Two equal rooms joined by one door

The hard box 0 < x < 12, 0 < y < 6 has a thin hard wall at x = 6, open for 1 < y < 4. Bound the lowest levels of the continuum −∇².

Bounds, including those on the lowest level's shift, are rounded outwards (lower ones down, upper ones up). Gaps and the shift come from the printed numbers.

Without the wall, the first levels are 5π²/144 = 0.3427 and π²/18 = 0.5483. With the door shut, the first is π²/18 = 0.5483. At energy E, the mode sin qy with q = mπ/6 has κ = √(q² − E), and with unit value at the wall and zero at both ends, its slope drops there by D = 2κ coth 6κ.

Weinstein's method lowers the levels by relaxing ψ = 0 on the wall to the single condition ∫gψ dy = 0. Take g = 1 on (0, 0.75), 9 on (0.75, 1), 12 on (4, 4.25) and 2 on (4.25, 6), so that G = ∫g sin qy dy = [1 + 8 cos(3q/4) − 9 cos(q) + 12 cos(4q) − 10 cos(17q/4) − 2 cos(6q)]/q. At E = 0.44:

m | κ | D | G | G²/D ≤
1 | 0.40724i | −0.9706 | 5.127 | −27.08
2 | 0.8103 | 1.621 | −3.1083 | 5.97
3 | 1.424 | 2.848 | 5.617 | 11.08
4 | 1.9866 | 3.973 | 2.941 | 2.18
5 | 2.5326 | 5.065 | 0.163 | 0.01
6 | 3.071 | 6.142 | 2.315 | 0.88
7 | 3.6047 | 7.209 | 1.997 | 0.56
8 | 4.136 | 8.272 | −3.700 | 1.66
9 | 4.6655 | 9.331 | 0.803 | 0.07
10 | 5.194 | 10.39 | −1.432 | 0.20

The later terms add at most 4.34, for a total of at most −0.13. A negative total means that the constraint removes the one level below E, so λ₁ ≥ 0.44. From above, let ψ solve −∇²ψ = Eψ in each room. Across the door it is piecewise linear, with 0 at the ends and 4 at 1.5, 6 at 2.5 and 5 at 3.5. Its transform is F = [−8 sin(q) + 6 sin(3q/2) + 3 sin(5q/2) + 9 sin(7q/2) − 10 sin(4q)]/q². At E = 0.453:

m | κ | D | F | F²D ≤
1 | 0.4229i | −1.225 | 11.576 | −164.1
2 | 0.8023 | 1.605 | 4.315 | 29.9
3 | 1.4193 | 2.839 | −4.9618 | 69.9
4 | 1.9833 | 3.967 | −2.369 | 22.3
5 | 2.530 | 5.060 | 0.514 | 1.4
6 | 3.0686 | 6.137 | −1.216 | 9.1
7 | 3.603 | 7.206 | −0.432 | 1.4
8 | 4.1344 | 8.269 | 1.185 | 11.7
9 | 4.664 | 9.328 | 0.169 | 0.3
10 | 5.193 | 10.39 | 0.046 | 0.1

The later terms add at most 17.6, for a total of at most −0.4. This has the sign of ∫|∇ψ|² − Eψ², so λ₁ ≤ 0.453. With several functions of each kind the sums become matrices, whose negative eigenvalues count the levels. The first row below starts afresh, with a constant g on each piece of wall and a single hat function in each door, and later rows subdivide these, most finely near the wall's tips. Levels that the first row already fixes to within 0.05% are left out.

functions g, ψ | λ₁ | λ₃ | λ₄ | λ₁'s gap/shift | time
2, 1 | 0.419 to 0.470 | 0.971 to 1.067 | 1.327 to 1.371 | 50% | 80 ms
7, 5 | 0.4422 to 0.4496 | 1.008 to 1.024 | 1.343 to 1.349 | 7.2% | 0.1 s
13, 11 | 0.4448 to 0.4467 | 1.013 to 1.018 | 1.345 to 1.347 | 1.9% | 0.2 s
27, 23 | 0.44558 to 0.44575 | 1.014 to 1.016 | 1.345 to 1.346 | 0.17% | 0.2 s

The shift of λ₁ from the shut room is 0.1025 to 0.1028, and the table divides by the first. This shift is also the splitting from the lowest odd state, since that ignores the door.